The mixture A₅B₂ in a three-dimensional trap, with Gaussian forces

Five bosons A of mass 3 and two bosons B of mass 1 move in ℝ³, each with p²/2m + ½mx² (ħ = ω = 1). A pair at distance r has V = 0.2 exp(−r²/2.25) for AA, V = −0.4 exp(−r²/2.25) for AB and V = 0.2 exp(−r²/2.25) for BB. E is the ground-state energy.

Bounds, including those on the pairs' levels, are rounded outwards (lower ones down, upper ones up). The gap and percentages come from the printed numbers.

The total mass is 15 + 2 = 17. Post's identity makes H − 3/2 a sum of pair terms ½wp² + ½kr² + V, with k = mm′/17 and w = (m + m′)²/(17mm′). Bazley's projection certifies their levels.
pair | number | k | w | √(wk) | first order | level ≥
AA | 10 | 9/17 | 4/17 | 0.3529 | 0.5294 + 0.1355 | 0.6627
AB | 10 | 3/17 | 16/51 | 0.23529 | 0.3529 − 0.1990 | 0.1363
BB | 1 | 1/17 | 4/17 | 0.11765 | 0.1765 + 0.0770 | 0.2437
So E ≥ 1.5 + 10 × 0.6627 + 10 × 0.1363 + 0.2437 = 9.7337.

The internal kinetic energy of A₅ and B₂ can be reshared, since any normalized mix of pᵢ − P/N, pⱼ − P′/N′ and two species' relative momentum is conjugate to r, with P and P′ their total momenta. A share s from N bosons of total mass M gives like pairs w = 4s/M, and n unlike pairs √w = Σ√(s(N − 1)²/Mn) + √((M + M′)²/17MM′n). A gives 0.782 (was 15/17) to AA and 0.218 (was 2/17) to AB; B gives 0.977 (was 15/17) to AB and 0.023 (was 2/17) to BB (0.37 s to optimize).
pair | w, rounded down | √(wk) | first order | level ≥
AA | 0.782 × 4/15 ≥ 0.20853 | 0.33226 | 0.4984 + 0.1383 | 0.6344
AB | [√(0.218 × 8/75) + √(0.977 × 1/20) + √(17/300)]² ≥ 0.37400 | 0.2569 | 0.3854 − 0.1892 | 0.1794
BB | 0.023 × 2 ≥ 0.046000 | 0.05202 | 0.0780 + 0.1216 | 0.1774
Now E ≥ 1.5 + 10 × 0.6344 + 10 × 0.1794 + 0.1774 = 9.8154.

From above take exp(−½Σar²), with a = 0.49 for AA, 0.23 for AB and 0.043 for BB. A pair has ⟨r²⟩ = (3/2)R and ⟨exp(−r²/2.25)⟩ = (1 + R/2.25)^(−3/2), where R is its resistance in a network of conductances a. Modes within A have stiffness 5 × 0.49 + 2 × 0.23 = 2.91 and within B have stiffness 5 × 0.23 + 2 × 0.043 = 1.236. Energies are rounded up.
pair | R | (3/4)a(1/m + 1/m′) | (3/4)kR | ⟨V⟩ | all such pairs
AA | 2/2.91 ≈ 0.687285 | 0.245000 | 0.272893 | 0.134087 | 6.519800
AB | (4/5)/2.91 + (1/2)/1.236 + 1/2.300 ≈ 1.114227 | 0.230000 | 0.147472 | −0.218779 | 1.586930
BB | 2/1.236 ≈ 1.61812 | 0.064500 | 0.071388 | 0.088727 | 0.224615
With the centre of mass, E ≤ 9.8314.

So 9.8154 ≤ E ≤ 9.8314. The gap 0.0160 is 0.44% of the trial state's Σ|⟨V⟩| = 3.62, and resharing closed 84% of Post's. Gaussians of the unrounded widths overshoot the reshared levels by totals of 0.0014 for AA, 0.0104 for AB and 0.0040 for BB, leaving 0.0002 for the trial state's extra kinetic energy and rounding. Attraction wins, as E is below the free 10.5.

Changing only AB gives:
V for AB | A's share to AB | Post | reshared | upper
0.4 exp(−r²/2.25) | 0.078 | 13.685 | 13.696 | 13.733
−0.2 exp(−r²/2.25) | 0.177 | 10.858 | 10.892 | 10.903
−0.8 exp(−r²/2.25) | 0.302 | 7.283 | 7.508 | 7.539